Local energies of the spin-½ XY bond-alternating chain with a field along z

Each cell n ∈ ℤ has spins aₙ and bₙ of length ½ (ħ = 1), and

H = Σₙ [aˣₙbˣₙ + 0.5 (aʸₙbʸₙ + bˣₙaˣₙ₊₁) + 0.25 bʸₙaʸₙ₊₁ − 0.75 (aᶻₙ + bᶻₙ)].

Bound the ground-state energy per cell, e, by Barta's inequality with Jastrow functions.

Bounds are rounded outwards (lower ones down, upper ones and ⟨H⟩ up). Gaps come from the printed bounds.

Turning every aₙ by π about z leaves no positive off-diagonal element. The ground state is then nonnegative, so for any ψ > 0, e is an average of the local energy Hψ/ψ per cell over configurations, and at least its minimum. A pattern lists the sites in the order a₁, b₁, a₂, … and repeats.

For ψ = 1 the local energy is −0.9375 on ↑↑, −0.5625 on ↑↓, 0.5625 on ↓↓, −0.75 on ↑↑↑↓ and −0.8125 on ↑↑↑↑↑↓, and a search of all patterns finds nothing lower than −0.9375.

For ψ = Πₙ u^(aᶻₙ + bᶻₙ), lowering aᶻₙ and lowering bᶻₙ multiplies ψ by u⁻²; lowering aᶻₙ and raising bᶻₙ, by 1; lowering bᶻₙ and lowering aᶻₙ₊₁, by u⁻²; lowering bᶻₙ and raising aᶻₙ₊₁, by 1.

pattern | local energy | at u = 5/2
↑↑ | −0.75 − 0.1875u⁻² | −0.7800
↑↓ | −0.5625 | −0.5625
↓↓ | 0.75 − 0.1875u² | −0.4219
↑↑↑↓ | −0.65625 − 0.09375u⁻² | −0.6713
↑↑↑↑↑↓ | −0.6875 − 0.125u⁻² | −0.7075

Each piece of the local energy depends on at most two consecutive spins, so a configuration is a path through overlapping words, and the lowest is a cycle. The table shows a few, including the lowest from a search of them all, the pattern ↑↑, so e ≥ −0.78.

For ψ = Πₙ u^(aᶻₙ + bᶻₙ) v^(2 aᶻₙbᶻₙ) w^(2 bᶻₙaᶻₙ₊₁), lowering aᶻₙ and lowering bᶻₙ multiplies ψ by u⁻² w^(−2bᶻₙ₋₁ − 2aᶻₙ₊₁); lowering aᶻₙ and raising bᶻₙ, by w^(−2bᶻₙ₋₁ + 2aᶻₙ₊₁); lowering bᶻₙ and lowering aᶻₙ₊₁, by u⁻² v^(−2aᶻₙ − 2bᶻₙ₊₁); lowering bᶻₙ and raising aᶻₙ₊₁, by v^(−2aᶻₙ + 2bᶻₙ₊₁).

pattern | local energy | at u = 11/4, v = 6/5, w = 8/7
↑↑ | −0.75 − 0.0625u⁻²v⁻² − 0.125u⁻²w⁻² | −0.7684
↑↓ | −0.375w² − 0.1875v² | −0.7598
↓↓ | 0.75 − 0.0625u²v⁻² − 0.125u²w⁻² | −0.3020
↑↑↑↓ | −0.65625 − 0.09375u⁻² | −0.6686
↑↑↓↓ | −0.0625(u⁻²w² + u²w²) − 0.1875v⁻² | −0.7583
↑↑↑↑↓↓ | −0.25 − (1/48)u⁻²v⁻² − (1/12)u⁻² − 0.125v⁻² − (1/24)u²w² | −0.7613
↑↓↓↑↓↓ | −0.125 − (1/24)u²w² − (1/48)u²v² | −0.7634

With words of four spins, the search finds no cycle below the pattern ↑↑, so e ≥ −0.7684.

A matrix-product state of bond dimension 8 gives e ≤ −0.764697. Each row below optimizes one factor for every product of z components of its type. Distances count places in the order above. The factors printed above were simplified, so a row of the same type can do better. A gap is the distance to −0.764697 as a fraction of |e| ≈ 0.764697.

products | factors | e ≥ | gap | some lowest patterns | ⟨H⟩ in ψ | time
one site | 2 | −0.7731 | 1.1% | ↑↑, ↓↓ | −0.731 | 0.01 s
pairs, distance ≤ 1 | 4 | −0.7683 | 0.47% | ↑↑, ↑↓, ↓↑ | −0.744 | 0.01 s
pairs, distance ≤ 2 | 6 | −0.7668 | 0.28% | ↑↑, ↑↓, ↓↑ | −0.749 | 0.01 s
pairs, distance ≤ 3 | 8 | −0.7664 | 0.22% | ↑↑, ↑↓, ↓↑ | −0.749 | 0.02 s
pairs, distance ≤ 4 | 10 | −0.7663 | 0.21% | ↑↑, ↑↓, ↓↑ | −0.750 | 0.03 s
pairs, distance ≤ 5 | 12 | −0.7662 | 0.20% | ↑↑, ↑↓, ↓↑ | −0.750 | 0.1 s
pairs, distance ≤ 6 | 14 | −0.7661 | 0.18% | ↑↑, ↑↓, ↓↑ | not computed | 0.5 s
degree ≤ 4, distance ≤ 2 | 8 | −0.76641 | 0.22% | ↑↑, ↑↓, ↓↑ | −0.753 | 0.02 s
degree ≤ 4, distance ≤ 3 | 16 | −0.76535 | 0.085% | ↑↑, ↑↓↓↓, ↓↑↓↓ | −0.7572 | 0.1 s

So local energies and that state give −0.76535 ≤ e ≤ −0.764697. The lower bound comes from the optimized factors of the row “degree ≤ 4, distance ≤ 3”, by a separate certificate that is not printed. For comparison, locally translation-invariant density matrices on eight spins give e ≥ −0.764775 (0.7 s), a gap of 0.000078, which is 8.4 times narrower than the 0.000653 of local energies. Altogether, with those density matrices, −0.764775 ≤ e ≤ −0.764697.